The fourth electron miniband of a GaAs/AlGaAs superlattice with eight layers in 38.7 nm

At zero in-plane momentum, an electron's envelope u(z) has H = −(d/dz) p (d/dz) + V, with p = (38.1/m) meV nm² for a relative mass m. These model layers repeat without end:

layer | material | d (nm) | V (meV) | m
1 | Al0.3Ga0.7As | 1 | 250 | 0.092
2 | GaAs | 8 | 0 | 0.067
3 | Al0.4Ga0.6As | 1.2 | 330 | 0.1
4 | Al0.1Ga0.9As | 7 | 85 | 0.075
5 | Al0.4Ga0.6As | 2.5 | 330 | 0.1
6 | GaAs | 7 | 0 | 0.067
7 | Al0.4Ga0.6As | 2 | 330 | 0.1
8 | GaAs | 10 | 0 | 0.067

Enclose miniband 4 for all Bloch vectors, in meV.

All bounds are rounded outwards (lower ones down, upper ones up). Widths, gaps and percentages come from the printed bounds.

A free (Neumann) cut lets u jump, so it can only lower the levels. A hard (Dirichlet) one forces u = 0, and can only raise them. Neither leaves any dependence on the Bloch vector. Cutting all eight interfaces leaves boxes with levels V + p(jπ/d)², from j = 0 if free and j = 1 if hard. Here p ≈ 414.1, 568.66, 381.0, 508.0, 381.0, 568.66, 381.0, 568.66 and pπ²/d² ≈ 4087, 87.69, 2611, 102.3, 601.7, 114.5, 940.1, 56.12. Rounded outwards, the free levels start 0, 0, 0, 56, 85 and the hard ones 57, 88, 115, 188, 225.

Cutting through the middles of layers 1, 3, 5 and 7 leaves four wells.

between layers | lowest free levels ≥ | lowest hard levels ≤
1 and 3 | 25.1, 126.2 | 62.8, 252.2
3 and 5 | 117.4 | 147.0, 334.6
5 and 7 | 45.4, 183.0 | 62.7, 254.5
7 and 1 | 21.2, 97.3, 241.2 | 40.2, 161.6

Sorted, these put miniband 4 in [97.3, 147.0] and miniband 5 above 117.4, which doesn't separate them.

Each level is certified by a count. A layer's solution with end values u and w gives ⟨H − E⟩ = a(u² + w²) − 2buw, where q = √(|E − V|/p), a = pq cot qd and b = pq/sin qd (hyperbolic if E < V). Adding these forms gives an exact Schur complement, a cyclic matrix in which neighbouring interfaces couple by −b (the last by +b if u is antiperiodic). So the levels below E number Σ ⌊qd/π⌋, over layers with E > V, plus that matrix's negative pivots (Wittrick–Williams).

By Floquet theory the bottom of miniband 4 is the fourth antiperiodic level. At E = 114.2, with p and q unrounded in the later columns:

layer | E − V | q | qd | a | b
1 | −135.8 | 0.5726 | 0.573 | 458.437 | 392.334
2 | 114.2 | 0.4481 | 3.585 | 536.450 | −593.902
3 | −215.8 | 0.7526 | 0.903 | 399.463 | 278.121
4 | 29.2 | 0.2398 | 1.678 | −13.138 | 122.500
5 | −215.8 | 0.7526 | 1.881 | 300.369 | 89.453
6 | 114.2 | 0.4481 | 3.137 | −54753.896 | 54754.489
7 | −215.8 | 0.7526 | 1.505 | 316.461 | 133.895
8 | 114.2 | 0.4481 | 4.481 | 59.950 | −261.791

From the interface before layer 1, the diagonal is 518.387, 994.887, 935.913, 386.325, 287.231, −54453.527, −54437.435, 376.411 and the corner entry −261.791. These rounded entries have pivots 518, 698, 431, 207, 215, −54491, 582, 0.65, of the same signs as the exact ones, so the count is 2 + 1 = 3 and the bottom is above 114.2.

The top of miniband 4 is the fourth periodic level. At E = 115.3:

layer | E − V | q | qd | a | b
1 | −134.7 | 0.5703 | 0.570 | 458.086 | 392.504
2 | 115.3 | 0.4503 | 3.602 | 515.908 | −575.957
3 | −214.7 | 0.7507 | 0.901 | 399.066 | 278.304
4 | 30.3 | 0.2442 | 1.710 | −17.329 | 125.270
5 | −214.7 | 0.7507 | 1.877 | 299.737 | 89.675
6 | 115.3 | 0.4503 | 3.152 | 24578.802 | −24580.136
7 | −214.7 | 0.7507 | 1.501 | 315.894 | 134.121
8 | 115.3 | 0.4503 | 4.503 | 54.448 | −261.784

From the interface before layer 1, the diagonal is 512.534, 973.994, 914.974, 381.737, 282.408, 24878.539, 24894.696, 370.342 and the corner entry 261.784. These rounded entries have pivots 513, 673, 422, 198, 203, 24839, 571, −0.67, of the same signs as the exact ones, so the count is 3 + 1 = 4 and the top is below 115.3.

Bisecting on the same count gives the levels for each choice of cut:

cut at | bottom ≥ | top ≤ | excess over the last row's width | time
every interface | 56 | 188 | 1.2×10⁴% | –
every barrier | 97.3 | 147.0 | 4589% | 0.7 s
middle of layer 1 only | 105.2 | 130.5 | 2287% | 0.1 s on average
middle of layer 2 only | 54.5 | 123.5 | 6409% | –
middle of layer 3 only | 112.94 | 122.37 | 790% | –
middle of layer 4 only | 112.73 | 117.31 | 332% | –
middle of layer 5 only | 114.10 | 115.30 | 13% | –
middle of layer 6 only | 54.5 | 131.8 | 7192% | –
middle of layer 7 only | 109.38 | 119.20 | 826% | –
middle of layer 8 only | 54.6 | 126.8 | 6711% | –
no cut | 114.22 | 115.28 | – | 0.1 s

The free cut in layer 1 loses about 9.0 at the bottom. Adding γu² just after it and subtracting γu² just before it changes nothing in the uncut crystal, but makes the bound 110.41 at γ = −46, 114.22 at γ = −91 and 100.55 at γ = −180 meV nm. These γ are chosen from the uncut crystal's edge state, as about half, once and twice its p(du/dz)/u ≈ −91.4 there.

With no cut, the bottom is also at most 114.23 and the top at least 115.27, so the width lies in [1.04, 1.06]. Miniband 3 ends in [54.09, 54.10], so the gap below lies in [60.12, 60.14]. Miniband 5 starts in [131.73, 131.74], so the gap above lies in [16.45, 16.47].